Local energies of the spin-(½, 1) XXZ chain with a field along z

Each cell n ∈ ℤ has spins aₙ and bₙ of lengths ½ and 1 (ħ = 1), and

H = Σₙ [aˣₙbˣₙ + aʸₙbʸₙ + bˣₙaˣₙ₊₁ + bʸₙaʸₙ₊₁ + 2 (aᶻₙbᶻₙ + bᶻₙaᶻₙ₊₁) − 0.75 (aᶻₙ + bᶻₙ)].

Bound the ground-state energy per cell, e, by Barta's inequality with Jastrow functions.

Bounds are rounded outwards (lower ones down, upper ones and ⟨H⟩ up). Gaps come from the printed bounds.

Turning every aₙ by π about z leaves no positive off-diagonal element. The ground state is then nonnegative, so for any ψ > 0, e is an average of the local energy Hψ/ψ per cell over configurations, and at least its minimum. For spins of length s and z component m, put ψ = φ Π √binomial(2s, s + m). A step from m to m ± 1 then contributes s ∓ m in place of a square root. A pattern lists the sites in the order a₁, b₁, a₂, … and repeats. In patterns, +, 0 and − are m = 1, 0 and −1.

For φ = 1 the local energy is 0.875 on ↑+, −1.375 on ↑0, −3.625 on ↑−, −4.375 on ↓+ and −2.5 on ↑0↑−, and a search of all patterns finds nothing lower than −4.375.

For φ = Πₙ u^(bᶻₙ) v^((bᶻₙ)²), lowering aᶻₙ and raising bᶻₙ multiplies φ by u v^(2bᶻₙ + 1); lowering bᶻₙ and raising aᶻₙ₊₁, by u⁻¹ v^(−2bᶻₙ + 1) (with the values before the move).

pattern | local energy | at u = 4/3, v = 2
↑+ | 0.875 | 0.8750
↑0 | −0.375 − uv | −3.0417
↑− | −1.625 − 2uv⁻¹ | −2.9583
↓+ | −2.375 − 2u⁻¹v⁻¹ | −3.1250
↑0↑− | −1 − uv⁻¹ − 0.5uv | −3.0000

Each piece of the local energy depends on at most two consecutive spins, so a configuration is a path through overlapping words, and the lowest is a cycle. The table shows a few, including the lowest from a search of them all, the pattern ↓+, so e ≥ −3.125.

For φ = Πₙ u^(bᶻₙ) v^(2 (aᶻₙbᶻₙ + bᶻₙaᶻₙ₊₁)), lowering aᶻₙ and raising bᶻₙ multiplies φ by u v^(−2bᶻₙ₋₁ − 2bᶻₙ + 2aᶻₙ₊₁ − 1); lowering bᶻₙ and raising aᶻₙ₊₁, by u⁻¹ v^(−2aᶻₙ + 2bᶻₙ + 2bᶻₙ₊₁ − 1).

pattern | local energy | at u = 2, v = 5/7
↑+ | 0.875 | 0.8750
↑0 | −0.375 − u | −2.3750
↑− | −1.625 − 2uv⁴ | −2.6662
↓+ | −2.375 − 2u⁻¹v⁴ | −2.6353
↑+↓0 | −0.375 − 0.75u⁻¹ − 0.25uv⁻⁴ | −2.6708
↑+↓+↑0↓0 | −0.375 − 0.25(u⁻¹v⁻² + uv⁻⁴) − 0.5u⁻¹v² | −2.6684

With words of four spins, the search finds no cycle below the pattern ↑+↓0, so e ≥ −2.6708.

For φ = Πₙ u^(bᶻₙ) v^(2 (aᶻₙbᶻₙ + bᶻₙaᶻₙ₊₁)) w^((bᶻₙ)²) t^(bᶻₙbᶻₙ₊₁), lowering aᶻₙ and raising bᶻₙ multiplies φ by u v^(−2bᶻₙ₋₁ − 2bᶻₙ + 2aᶻₙ₊₁ − 1) w^(2bᶻₙ + 1) t^(bᶻₙ₋₁ + bᶻₙ₊₁); lowering bᶻₙ and raising aᶻₙ₊₁, by u⁻¹ v^(−2aᶻₙ + 2bᶻₙ + 2bᶻₙ₊₁ − 1) w^(−2bᶻₙ + 1) t^(−bᶻₙ₋₁ − bᶻₙ₊₁).

pattern | local energy | at u = 25/13, v = 19/25, w = 10/9, t = 12/11
↑+ | 0.875 | 0.8750
↑0 | −0.375 − uw | −2.5118
↑− | −1.625 − 2uv⁴w⁻¹t⁻² | −2.5954
↓+ | −2.375 − 2u⁻¹v⁴w⁻¹t⁻² | −2.6374
↑+↓0 | −0.375 − 0.5u⁻¹w⁻¹ − 0.25(u⁻¹wt⁻² + uv⁻⁴wt²) | −2.6359

With words of five spins, the search finds no cycle below the pattern ↓+, so e ≥ −2.6374.

A matrix-product state of bond dimension 16 gives e ≤ −2.621024. Each row below optimizes one factor for every product of z components of its type, but for the conserved total, whose factor affects only ⟨H⟩ and is tuned for that. Distances count places in the order above. The factors printed above were simplified, so a row of the same type can do better. A gap is the distance to −2.621024 as a fraction of |e| ≈ 2.621024.

products | factors | e ≥ | gap | some lowest patterns | ⟨H⟩ in ψ | time without ⟨H⟩
one site | 2 | −3.108 | 19% | ↑0, ↑−, ↓+ | −1.102 | 0.02 s
pairs, distance ≤ 1 | 4 | −2.641 | 0.76% | ↑−, ↓+, ↑+↓0 | −2.230 | 0.01 s
pairs, distance ≤ 2 | 6 | −2.635 | 0.53% | ↑0, ↑−, ↓+ | −2.183 | 0.02 s
pairs, distance ≤ 3 | 8 | −2.6304 | 0.36% | ↑0, ↑−, ↓+ | −2.266 | 0.06 s
pairs, distance ≤ 4 | 10 | −2.6298 | 0.33% | ↑0, ↑−, ↓+ | −2.224 | 0.2 s
degree ≤ 4, distance ≤ 1 | 6 | −2.637 | 0.61% | ↑0, ↑−, ↓+ | −2.219 | 0.02 s
degree ≤ 4, distance ≤ 2 | 16 | −2.635 | 0.53% | ↑0, ↓+, ↑+↓0 | −2.450 | 0.2 s

So local energies and that state give −2.6298 ≤ e ≤ −2.621024. The lower bound comes from the optimized factors of the row “pairs, distance ≤ 4”, by a separate certificate that is not printed. For comparison, locally translation-invariant density matrices on seven spins give e ≥ −2.621091 (2 s), a gap of 0.000067, which is 131 times narrower than the 0.008776 of local energies. Altogether, with those density matrices, −2.621091 ≤ e ≤ −2.621024.